Ising model on the kagome bilayer, with J₁, J₁′, J₃ and h

The infinite kagome bilayer consists of the integer points (x, y, z) with z = 0 or 1, and x and y not both even, with metric R² = x² + xy + y² + z². Each site has a spin σ = ±1, and H = Σ J σᵢσⱼ − Σ h σᵢ, counting each pair once, with couplings labelled by symmetry class.

class | R² | example | pairs per site
1 | 1 | (1,0,0) to (0,1,0), Δz = 0 | 2
1′ | 1 | (1,0,0) to (1,0,1), Δz = ±1 | 1/2
3 | 3 | (−1,0,0) to (0,1,0) | 2

Bound the ground-state energy per site, E₀, for (J₁, J₁′, J₃, h) = (−20, 7, 19, 33), (6, 1, −2, 4), (5, −1, −1, 2) and (3, 2, −1, 1).

With spatial averages M = ⟨σ⟩ and C = ⟨σᵢσⱼ⟩, the energy per site is E = 2J₁C₁ + (1/2)J₁′C₁′ + 2J₃C₃ − hM. An inequality that holds in every state of a small cluster can be averaged over all the cluster's symmetry images. That makes it a linear constraint on these moments in any configuration, periodic or not. Below, a, b, c, … are the values on a cluster's sites, in order, and brackets give the classes of their pairs. Each step adds a constraint that the last optimum violates, and minimizes E again. The steps were picked from a wider search, with the final certificate known.

For (−20, 7, 19, 33), E = −33M − 40C₁ + (7/2)C₁′ + 38C₃. Term by term, E ≥ −229/2 at the moments (M, C₁, C₁′, C₃) = (1, 1, −1, −1).
On the pair a (−1,0,0), b (0,1,0) [in class 3], L₁ = ⟨(1−a)(1−b)⟩ = 1 − 2M + C₃ ≥ 0. It was −2 at the last optimum; now linear programming gives E ≥ −163/2 at (0, 1, −1, −1).
On the triangle a (1,0,0), b (−1,1,0), c (0,1,0) [ac, bc in class 1; ab in 3], ⟨(a+b−c)²⟩ = 3 − 4C₁ + 2C₃ ≥ 1, as the sum is odd, so L₂ = 1 − 2C₁ + C₃ ≥ 0. It was −2; now E ≥ −83/2 at (0, 0, −1, −1).
On (1,−1,0), (−1,0,0), (0,1,0) [all pairs in class 3], (a+b+c)² ≥ 1 gives L₃ = 1 + 3C₃ ≥ 0. It was −2; now E ≥ −81/2 at (1/3, 1/3, −1, −1/3).
On (1,0,0), (1,0,1) [in class 1′], L₄ = ⟨(1−a)(1−b)⟩ = 1 − 2M + C₁′ ≥ 0. It was −2/3; now E ≥ −229/6 at (1/3, 1/3, −1/3, −1/3).
The certificate is E + 229/6 = 13L₁ + 20L₂ + (5/3)L₃ + (7/2)L₄, in which no term is negative. From above, a search of periodic cells suggests σ = −1 only where y + 2z ≡ 1 mod 4 (12-site cell). Per cell 8 of 24, 4 of 6 and 16 of 24 pairs are antiparallel, which matches the optimum, so E₀ = −229/6.
Relative to the ordering energy (a uniformly random configuration’s energy minus this one’s), 229/6, the gap went 200%, 114%, 8.7%, 6.1%, 0, and dropping one constraint reopens it to 45% (L₁), 70% (L₂), 8.7% (L₃) or 6.1% (L₄). For general couplings the multipliers are (h − J₁′)/2 on L₁, −J₁ on L₂, (2J₁ + J₁′ + 4J₃ − h)/6 on L₃ and J₁′/2 on L₄. Varying h alone, the proof holds for 7 ≤ h ≤ 43. Above 43 the structure is beaten by σ = +1 everywhere, with moments (1, 1, 1, 1).

For (6, 1, −2, 4), E = −4M + 12C₁ + (1/2)C₁′ − 4C₃. With L₁ to L₄, E ≥ −39/2 at (1, −1, 1, 1).
On (1,0,0), (0,1,0) [in class 1], L₅ = ⟨(1−a)(1−b)⟩ = 1 − 2M + C₁ ≥ 0. It was −2; now E ≥ −33/2 at (0, −1, −1, 1).
On (1,0,0), (0,1,0), (1,1,0) [all pairs in class 1], (a+b+c)² ≥ 1 gives L₆ = 1 + 3C₁ ≥ 0. It was −2; now E ≥ −19/2 at (1/3, −1/3, −1/3, 1).
The certificate is E + 19/2 = (1/2)L₄ + (3/2)L₅ + (7/2)L₆ + 4(1 − C₃). Take σ = −1 only where x − y + z ≡ 0 mod 3 (18-site cell). Per cell 24 of 36, 6 of 9 and 0 of 36 pairs are antiparallel, which matches the optimum, so E₀ = −19/2.
Relative to the ordering energy, 19/2, the gap went 105%, 74%, 0, and dropping one constraint reopens it to 3.5% (L₄), 21% (L₅) or 74% (L₆). The simpler choice of σ = −1 only at (1,1,0), (0,1,1), with periods (2,0,0), (0,2,0) (6-site cell) has moments (1/3, −1/3, −1/3, −1/3), so the certificate's nonzero term is 1 − C₃ = 4/3, and it lies 4·(4/3) = 16/3 above the lower bound.

For (5, −1, −1, 2), E = −2M + 10C₁ − (1/2)C₁′ − 2C₃. With L₁ to L₆, E ≥ −13/2 at (1/3, −1/3, 1, 1).
The certificate is E + 13/2 = L₅ + 3L₆ + (1/2)(1 − C₁′) + 2(1 − C₃). Take σ = −1 only where x − y ≡ 0 mod 3 (18-site cell). Per cell 24 of 36, 0 of 9 and 0 of 36 pairs are antiparallel, which matches the optimum, so E₀ = −13/2.
Relative to the ordering energy, 13/2, dropping one constraint reopens the gap to 21% (L₅) or 92% (L₆). For general couplings the multipliers are h/2 on L₅, (4J₁ − h)/6 on L₆, −J₁′/2 on (1 − C₁′) and −2J₃ on (1 − C₃). Varying J₃ alone, the proof holds for J₃ ≤ 0. Above 0 the structure is beaten by σ = −1 only where y ≡ 0 mod 2 (6-site cell), with moments (1/3, −1/3, 1, −1/3).

For (3, 2, −1, 1), E = −M + 6C₁ + C₁′ − 2C₃. With L₁ to L₆, E ≥ −5 at (0, −1/3, −1, 1).
The certificate is E + 5 = (1/2)L₄ + 2L₆ + (1/2)(1 + C₁′) + 2(1 − C₃). Take σ = −1 only where 2x − 2y + z ≡ 0, 2, 5 mod 6 (18-site cell). Per cell 24 of 36, 9 of 9 and 0 of 36 pairs are antiparallel, which matches the optimum, so E₀ = −5.
Relative to the ordering energy, 5, dropping one constraint reopens the gap to 6.7% (L₄) or 80% (L₆). As M = −(1/2)L₄ + (1/2)(1 + C₁′), any configuration within ε of E₀ has −ε ≤ M ≤ ε.

The searches whose results were kept took 0.3 s.